A two-dimensional donor in a magnetic field: moment bounds

In effective atomic units H = ½(p + A)² − 1/r in the continuum plane, with A_φ = r and no spin. Enclose E, the lowest level that goes as e^(imφ) with m = −2.

Bounds are rounded outwards (lower ones down, upper ones up). Gaps and percentages come from the printed numbers.

The radial potential is 2/r² − 1/r − 2 + ½r². Without the charge, the lowest radial function is g = r² exp(−½r²), at 1. Write E = 1 − b. Then b > 0, and dropping the r² term gives b ≤ 3.08.

The true radial function ψ is positive, so μⱼ = ∫rʲgψ dr are moments of a positive measure. Testing the equation against rʲg gives (b + j)μⱼ₊₁ = μⱼ + ½j(j + 4)μⱼ₋₁. From μ₀ = 1,
  μ₁ = 1/b
  μ₂ = (μ₁ + (5/2)μ₀)/(b + 1) = (2 + 5b)/[2b(1 + b)]
  μ₃ = (μ₂ + 6μ₁)/(b + 2) = (14 + 17b)/[2b(1 + b)(2 + b)]
  μ₄ = (μ₃ + (21/2)μ₂)/(b + 3) = (112 + 286b + 105b²)/[4b(1 + b)(2 + b)(3 + b)]
  μ₅ = (μ₄ + 16μ₃)/(b + 4) = (1456 + 2366b + 649b²)/[4b(1 + b)(2 + b)(3 + b)(4 + b)]
  μ₆ = (μ₅ + (45/2)μ₄)/(b + 5) = (23072 + 61252b + 33068b² + 4725b³)/[8b(1 + b)(2 + b)(3 + b)(4 + b)(5 + b)]

So every Hankel determinant of the moments is positive. Each is cleared of positive factors here, and solved within the interval left so far.
  μ₀μ₂ − μ₁²: −2 + 5b² > 0, so b ≥ 0.63245.
  μ₁μ₃ − μ₂²: 20 + 18b − 36b² − 25b³ > 0, so b ≤ 0.78326.
  3×3, from μ₀ to μ₄: 64 − 56b − 596b² − 288b³ + 886b⁴ + 871b⁵ + 200b⁶ > 0, so b ≥ 0.68448.
  3×3, from μ₁ to μ₅: 13664 + 52192b + 52120b² − 50248b³ − 149692b⁴ − 119894b⁵ − 39795b⁶ − 4700b⁷ > 0, so b ≤ 0.69204.
  4×4, from μ₀ to μ₆: 1453312 + 9189888b + 15022912b² − 15974976b³ − 74254624b⁴ − 66487680b⁵ + 30387224b⁶ + 105033176b⁷ + 91480352b⁸ + 41703588b⁹ + 10745607b¹⁰ + 1476900b¹¹ + 84000b¹² > 0, so b ≥ 0.68810.

To illustrate, take b a little off the final result. At b = 0.68, μ₁ to μ₄ are 1.47059, 2.36345, 4.17424 and 7.87783, and the matrix from μ₀ has pivots 1.00, 0.201 and −0.14. At b = 0.7, μ₁ to μ₅ are 1.42857, 2.31092, 4.03050, 7.64735 and 15.3480, and the matrix from μ₁ has pivots 1.43, 0.292 and −0.37. So both are excluded.

Exact root isolation continues this, with abs(b) taken at the last upper bound:
last moment | degree in b | b ≥ | b ≤ | gap/abs(b) | seconds
μ₂ | 2 | 0.6 | 3.1 | 3.6 | <0.001
μ₃ | 3 | 0.63 | 0.79 | 0.23 | 0.001
μ₄ | 6 | 0.684 | 0.784 | 0.15 | 0.003
μ₅ | 7 | 0.6844 | 0.6921 | 0.011 | 0.003
μ₆ | 12 | 0.6881 | 0.6921 | 0.0058 | 0.005
μ₇ | 14 | 0.68810 | 0.68857 | 6.8e-4 | 0.01
μ₈ | 20 | 0.68834 | 0.68857 | 3.3e-4 | 0.02
μ₉ | 22 | 0.688348 | 0.688378 | 4.4e-5 | 0.02
μ₁₀ | 30 | 0.688365 | 0.688378 | 1.9e-5 | 0.04
μ₁₁ | 33 | 0.6883651 | 0.6883672 | 3.1e-6 | 0.05
μ₁₂ | 42 | 0.68836629 | 0.68836712 | 1.2e-6 | 0.1
μ₁₃ | 45 | 0.68836629 | 0.68836644 | 2.2e-7 | 0.1
So 0.31163356 ≤ E ≤ 0.31163371. First-order theory gives b ≈ Γ(5/2)/Γ(3) ≈ 0.6647, which understates the binding by 3.4%.